Is the CCSD density matrix that of any state? 1,2,4-triazine (C₃H₃N₃) with C3–H3 at 1.3 Å, (8e, 8o)

The model geometry is planar Cs, with these bond lengths in Å: C1–C2 1.40; C1–N3 1.32; C2–N1 1.32; N1–N2 1.30; C3–N2 1.32; C3–N3 1.33; C1–H1 1.08; C2–H2 1.08; C3–H3 1.08. Angles: N3–C1–C2 120°, N1–C2–C1 121°, C3–N3–C1 115°, H1–C1–C2 123°, H2–C2–C1 123°, H3–C3–N3 117°. From there C3–H3 is set to 1.3 Å, the pieces moving rigidly. H is the Coulomb Hamiltonian of 8 electrons in the 8 natural orbitals of a ¹A′ CASSCF/6-31G solution, with 17 inner orbitals (17 a′) kept full. This finite model is defined by its integrals in double precision, and its lower bounds say nothing about the continuum.

Orbitals (Cs labels; main atomic weights):
1 (a′): σ(C3–H3); H3 1s 44%, C3 2p 38%
2 (a″): π(C–C, C–N, N–N); N3 2p 19%, C1 2p 19%, C2 2p 17%
3 (a″): π(C1–C2, C3–N2); C3 2p 32%, C2 2p 30%, N2 2p 20%
4 (a″): π(N1–N2, C1–N3); N3 2p 31%, N1 2p 30%, N2 2p 20%
5 (a″): π*(N1–N2, C1–N3); N1 2p 32%, N3 2p 26%, C1 2p 20%
6 (a″): π*(C–C, C–N); C3 2p 38%, C2 2p 27%, N2 2p 16%
7 (a″): π*(C–C, C–N, N–N); C1 2p 22%, C2 2p 20%, N3 2p 18%
8 (a′): σ*(C3–H3); H3 1s 55%, C3 2p 25%

The determinant Φ with occupations |22220000⟩ lies at −278.4570 hartree. E is H's lowest singlet eigenvalue, in millihartree (mEh) from there, and −E will be called the correlation energy. Which positivity conditions do the CCSD moments break, and does that take the CCSD energy below E?

Energy bounds are rounded outwards (lower ones down, upper ones up), and the Hartree–Fock, MP2, CCSD and CCSD(T) energies towards E. The bounds' gaps, and the percentages that follow, come from the printed numbers.

⟨H⟩ is linear in the one- and two-electron density matrices (the moments), so its minimum under conditions that every state obeys is a lower bound, here certified in interval arithmetic. The minimizing moments are called the optimum. With annihilators a, occupations n = a†a and their total N, ⟨B†B⟩ ≥ 0 for any linear combination B of monomials aa (D), a†a† (Q) or a†a (G). For aaa (T1) or a†aa (T2), the three-electron terms cancel in ⟨B†B + BB†⟩ ≥ 0. The moments are spin-invariant, and obey the sum rules ⟨X(N − 8)⟩ = ⟨XS_z⟩ = 0 for X = 1 or a†a.

Full CI (924 ¹A′ functions) gives a state Ψ with the leading weights |22220000⟩ 0.849, |22111100⟩ 0.035, |22202000⟩ 0.026, |22020200⟩ 0.022, |21211010⟩ 0.017, |02220002⟩ 0.014. Ψ proves E ≤ −121.558 and is numerically exact, so a lower bound's gap to that is its own slack. MP2, CCSD (iterated from the CISD amplitudes) and CCSD(T) are floating-point values for the same H, on the restricted Hartree–Fock solution that Φ relaxes to. Its HOMO–LUMO gap is 0.52 hartree. In mEh from Φ, it lies at −0.245, MP2 at −71.433, CCSD at −120.567 and CCSD(T) at −121.760.

The CCSD moments are symmetrized matrix elements between its left (Λ) and right states. They obey the sum rules and give its energy, but since the two states differ, squares need not be positive. Like the optima, they are uncertified. In this selection, n with no arrow counts both spins, and S is an orbital's spin.
rounded mean of | Ψ | CCSD | DQG+T1+T2 | DQG
n₁ | 1.962 | 1.962 | 1.962 | 1.958
n₂ | 1.951 | 1.951 | 1.950 | 1.939
n₃ | 1.888 | 1.887 | 1.886 | 1.875
n₄ | 1.881 | 1.881 | 1.879 | 1.872
n₅ | 0.124 | 0.124 | 0.126 | 0.133
n₆ | 0.110 | 0.111 | 0.112 | 0.121
n₇ | 0.047 | 0.047 | 0.048 | 0.060
n₈ | 0.037 | 0.037 | 0.038 | 0.042
a†₅↑a†₅↓a₄↓a₄↑ | −0.161 | −0.166 | −0.161 | −0.156
a†₆↑a†₆↓a₃↓a₃↑ | −0.150 | −0.156 | −0.151 | −0.144
a†₈↑a†₈↓a₁↓a₁↑ | −0.128 | −0.128 | −0.128 | −0.131
S₃·S₅ | −0.024 | −0.024 | −0.025 | −0.031
S₄·S₆ | −0.024 | −0.024 | −0.025 | −0.031

An eigenvalue is the least value of a condition's mean square over B with coefficients of norm 1. For the CCSD moments:
condition | eigenvalue | its operator B
D | −0.0010 | 0.76 a₆↓a₆↑ − 0.53 a₅↓a₅↑ − 0.23 a₆↓a₅↑ + 0.23 a₆↑a₅↓ + 0.11 a₃↓a₃↑ + …
Q | −0.0010 | 0.74 a†₄↑a†₄↓ − 0.62 a†₃↑a†₃↓ − 0.14 a†₃↑a†₄↓ + 0.14 a†₃↓a†₄↑ + 0.11 a†₅↑a†₅↓ + …
G | −0.00091 | 0.50 a†₄↑a₅↑ + 0.50 a†₄↓a₅↓ − 0.48 a†₃↑a₆↑ − 0.48 a†₃↓a₆↓ + …
T1 | −0.00006 | 0.54 a₇↑a₄↓a₃↑ − 0.37 a₇↓a₄↑a₃↑ − 0.29 a₅↑a₃↑a₂↓ + 0.28 a₅↓a₃↑a₂↑ − 0.28 a₇↑a₄↓a₄↑ + …
T2 | −0.00090 | 0.39 n₅↑a₄↑ + 0.35 n₅↓a₄↑ − 0.29 a†₆↓a₅↓a₃↑ + 0.25 n₆↑a₄↑ + 0.24 n₇↓a₄↑ + …

CCSD violates D, for example on orbitals 3 [π(C1–C2, C3–N2)], 4 [π(N1–N2, C1–N3)], 5 [π*(N1–N2, C1–N3)] and 6 [π*(C–C, C–N)]. Take B₁ = a₄↑a₃↑ and B₂ = a₆↑a₅↑.
rounded mean of | Ψ | CCSD
B₁†B₁ = n₃↑n₄↑ | 0.89328 | 0.88952
B₂†B₂ = n₅↑n₆↑ | 0.00865 | 0.00547
B₁†B₂ = a†₃↑a†₄↑a₆↑a₅↑ | 0.07507 | 0.07124
In the last column the cross term's size exceeds the Cauchy–Schwarz limit √(0.88952×0.00547) = 0.06975. For B = B₁ − 12B₂, ⟨B†B⟩ = 0.88952 + 144×0.00547 − 24×0.07124 = −0.03256, against 0.33720 in Ψ.

CCSD violates Q, for example on orbitals 3 [π(C1–C2, C3–N2)], 4 [π(N1–N2, C1–N3)], 5 [π*(N1–N2, C1–N3)] and 6 [π*(C–C, C–N)]. Take B₁ = a†₅↑a†₆↓, B₂ = a†₅↓a†₆↑ and B₃ = a†₃↑a†₄↓.
rounded mean of | Ψ | CCSD
B₁†B₁ = (1−n₅↑)(1−n₆↓) = 1 − n₅↑ − n₆↓ + n₅↑n₆↓ | 0.8986 | 0.8958
B₂†B₂ = (1−n₅↓)(1−n₆↑) = 1 − n₅↓ − n₆↑ + n₅↓n₆↑ | 0.8986 | 0.8958
B₃†B₃ = (1−n₃↑)(1−n₄↓) = 1 − n₃↑ − n₄↓ + n₃↑n₄↓ | 0.0150 | 0.0127
B₁†B₂ = a₆↓a₅↑a†₅↓a†₆↑ = a†₅↓a†₆↑a₆↓a₅↑ | −0.0065 | −0.0074
B₁†B₃ = a₆↓a₅↑a†₃↑a†₄↓ = a†₃↑a†₄↓a₆↓a₅↑ | 0.1043 | 0.1042
B₂†B₃ = a₆↑a₅↓a†₃↑a†₄↓ = a†₃↑a†₄↓a₆↑a₅↓ | −0.0293 | −0.0330
For B = 3B₁ − B₂ − 24B₃, the last column gives ⟨B†B⟩ = 9×0.8958 + 0.8958 + 576×0.0127 + 6×0.0074 − 144×0.1042 − 48×0.0330 = −0.2712, against 1.2394 in Ψ.

CCSD violates G, for example on orbitals 3 [π(C1–C2, C3–N2)], 4 [π(N1–N2, C1–N3)], 5 [π*(N1–N2, C1–N3)] and 6 [π*(C–C, C–N)]. Take B₁ = a†₆↑a₄↓, B₂ = a†₅↑a₃↓ and B₃ = a†₄↑a₆↓.
rounded mean of | Ψ | CCSD
B₁†B₁ = n₄↓(1−n₆↑) = n₄↓ − n₄↓n₆↑ | 0.89012 | 0.88689
B₂†B₂ = n₃↓(1−n₅↑) = n₃↓ − n₃↓n₅↑ | 0.88806 | 0.88502
B₃†B₃ = (1−n₄↑)n₆↓ = n₆↓ − n₄↑n₆↓ | 0.00437 | 0.00185
B₁†B₂ = a†₄↓a₆↑a†₅↑a₃↓ = −a†₄↓a†₅↑a₆↑a₃↓ | −0.00211 | −0.00236
B₁†B₃ = a†₄↓a₆↑a†₄↑a₆↓ = −a†₄↑a†₄↓a₆↓a₆↑ | 0.02406 | 0.02496
B₂†B₃ = a†₃↓a₅↑a†₄↑a₆↓ = a†₃↓a†₄↑a₆↓a₅↑ | −0.02927 | −0.03298
For B = 2B₁ − 3B₂ − 70B₃, the last column gives ⟨B†B⟩ = 4×0.88689 + 9×0.88502 + 4900×0.00185 + 12×0.00236 − 280×0.02496 − 420×0.03298 = −0.23434, against 13.96114 in Ψ.

The lower bounds L are:
conditions | L | gap over −E | seconds
DQ | −1015.384 | 735% | 0.5
DQG | −141.313 | 16% | 0.4
DQG+T1 | −126.907 | 4.4% | 1.1
DQG+T1+T2 | −122.408 | 0.70% | 8.7
Each comes with an identity ⟨H⟩ − L = a sum of squares, which holds for any moments that obey the sum rules. Split by condition, the certificates found give, in mEh:
certificate | moments | D | Q | G | T1 | T2 | rounding | ⟨H⟩ − L
DQ | Ψ | 481.983 | 411.842 | – | – | – | 0.001 | 893.826
DQ | CCSD | 483.186 | 411.631 | – | – | – | 0.000 | 894.817
DQG | Ψ | 3.029 | 3.164 | 13.561 | – | – | 0.001 | 19.755
DQG | CCSD | 2.706 | 2.888 | 15.152 | – | – | 0.000 | 20.746
DQG+T1 | Ψ | 0.241 | 0.213 | 2.065 | 2.828 | – | 0.002 | 5.349
DQG+T1 | CCSD | 0.132 | 0.092 | 2.640 | 3.476 | – | 0.000 | 6.340
DQG+T1+T2 | Ψ | 0.058 | 0.055 | 0.183 | 0.014 | 0.540 | 0.000 | 0.850
DQG+T1+T2 | CCSD | −0.039 | −0.047 | 0.323 | 0.013 | 1.590 | 0.001 | 1.841

CCSD is at least 0.991 mEh above E (about 0.82% of −E), although no state has its moments. CCSD(T) lies within the last pair of printed bounds, which do not say on which side of E it is. MP2 is at least 50.125 mEh above E (about 41% of −E).